Is BrBS linear or bent?

Let ρ be the departure of the Br–B–S angle of BrBS from 180°, in radians, and model the bend as motion in a whole plane with radius ρ. In cm⁻¹,

H = −2.24∇² + V, V = 9569ρ² + 833ρ⁴.

V was fitted to CCSD(T)/def2-TZVPP energies along a relaxed scan to ρ = 0.8 (rms error 1 cm⁻¹), and K = 2.24 comes from the mass-weighted length of that path's inner part; the rounded numbers define H. Its levels E(n, ℓ) have n radial nodes and angular momentum ℓ. Bound γ = 1 − 4[E(0,1) − E(0,0)]/[E(1,0) − E(0,0)], which is −1 for a harmonic linear molecule and +1 for a rigidly bent one. All claims are about this model, not about experiment.

Bounds, including derived ones, are rounded outwards (lower ones down, upper ones up). Slacks come from the printed numbers.

V is lowest at 180°, with harmonic quantum 2√(2.24·9569) = 292.8. Put t = ρ². The uncertainty relation in sector ℓ is ⟨−∇²⟩⟨t⟩ ≥ (ℓ + 1)², so a line under V(t) gives a bound. V exceeds its tangent at t = b by 833(t − b)². For ℓ = 0, b = 0.02 gives −0.333 + 2√(2.24·9602.32), so E(0,0) ≥ 292.98. For ℓ = 1, b = 0.03 gives −0.750 + 4√(2.24·9618.98), so E(0,1) ≥ 586.39. For ℓ = 2, b = 0.05 gives −2.083 + 6√(2.24·9652.3), so E(0,2) ≥ 880.16.

From above, the radial function ρ^p exp(−kt) has ⟨tʲ⟩ = (p + 1)…(p + j)/(2k)ʲ and kinetic energy 2Kk(1 + ℓ²/p), or 2Kk at ℓ = 0. For ℓ = 0, p = 0 and k = 32.8 give kinetic energy 146.94400 and ⟨V⟩ = 145.86890 + 0.38714, so E(0,0) ≤ 293.2001. For ℓ = 1, p = 1 and k = 32.8 give kinetic energy 293.88800 and ⟨V⟩ = 291.73780 + 1.16142, so E(0,1) ≤ 586.7873. For ℓ = 2, p = 2 and k = 32.9 give kinetic energy 442.17600 and ⟨V⟩ = 436.27660 + 2.30874, so E(0,2) ≤ 880.7614.

Barta's bound, the least local energy Hψ/ψ of a nodeless radial function, can follow the shape of V. The function exp(−41.9631t)(1 + 0.154t)^60 has local energy

(293.199 + 90.4253t − 0.320724t² + 109.319t³ + 19.7554t⁴)/(1 + 0.154t)²,

which dips to 293.19898 at t = 0 and 293.19897 at t = 0.033. The table gives its minimum, checked by Sturm's theorem, and each bound's slack, which is its distance to the opposite bound in the last row of the final table, relative to the zero-point energy 293.2.

ℓ | Barta's function | bound | slack | slack of the tangent | slack from above
0 | exp(−41.9631t)(1 + 0.154t)^60 | 293.1989 | 0.00030% | 0.075% | 0.00012%
1 | ρ exp(−34.3513t)(1 + 0.893t)^1.8 | 586.770 | 0.0057% | 0.14% | 0.00017%
2 | ρ² exp(−35.4264t)(1 + 0.543t)^4.9 | 880.741 | 0.0064% | 0.20% | 0.00060%

E(1,0) has a node, so Barta's bound does not reach it. Write V = −4.561508 + 9692.284ρ² + 833(ρ² − 0.074)², and replace the square of R = ρ² − 0.074 by RPR ≤ R², where P projects on N states of the oscillator in front, as Bazley and Fox do. That lowers every level and leaves a finite matrix. With Ritz values from above, in N + 1 states:

N | E(0,0) | E(0,1) | E(0,2) | E(1,0) | γ | time
1 | [293.00, 293.20] | [586.40, 586.79] | [880.18, 880.77] | [879.7, 881.2] | [−1.0037, −0.9938] | 10 ms
2 | [293.19975, 293.19977] | [586.78681, 586.78682] | [880.75964, 880.75966] | [880.37, 881.15] | [−1.0001, −0.9973] | 10 ms
3 | [293.19976, 293.19977] | [586.78681, 586.78682] | [880.75964, 880.75966] | [881.14618, 881.14619] | [−0.997373, −0.997372] | 10 ms

So in this model BrBS is close to the linear limit. E(1,0) − E(0,2), which is zero for an oscillator, lies in [0.38652, 0.38655]; first order in 833ρ⁴ gives 2·833·2.24/9569 = 0.390.

Gaps and ratios use the printed bounds unless stated. Intermediate decimals and uncertified values are each rounded from full precision. The verdict uses the row N = 3.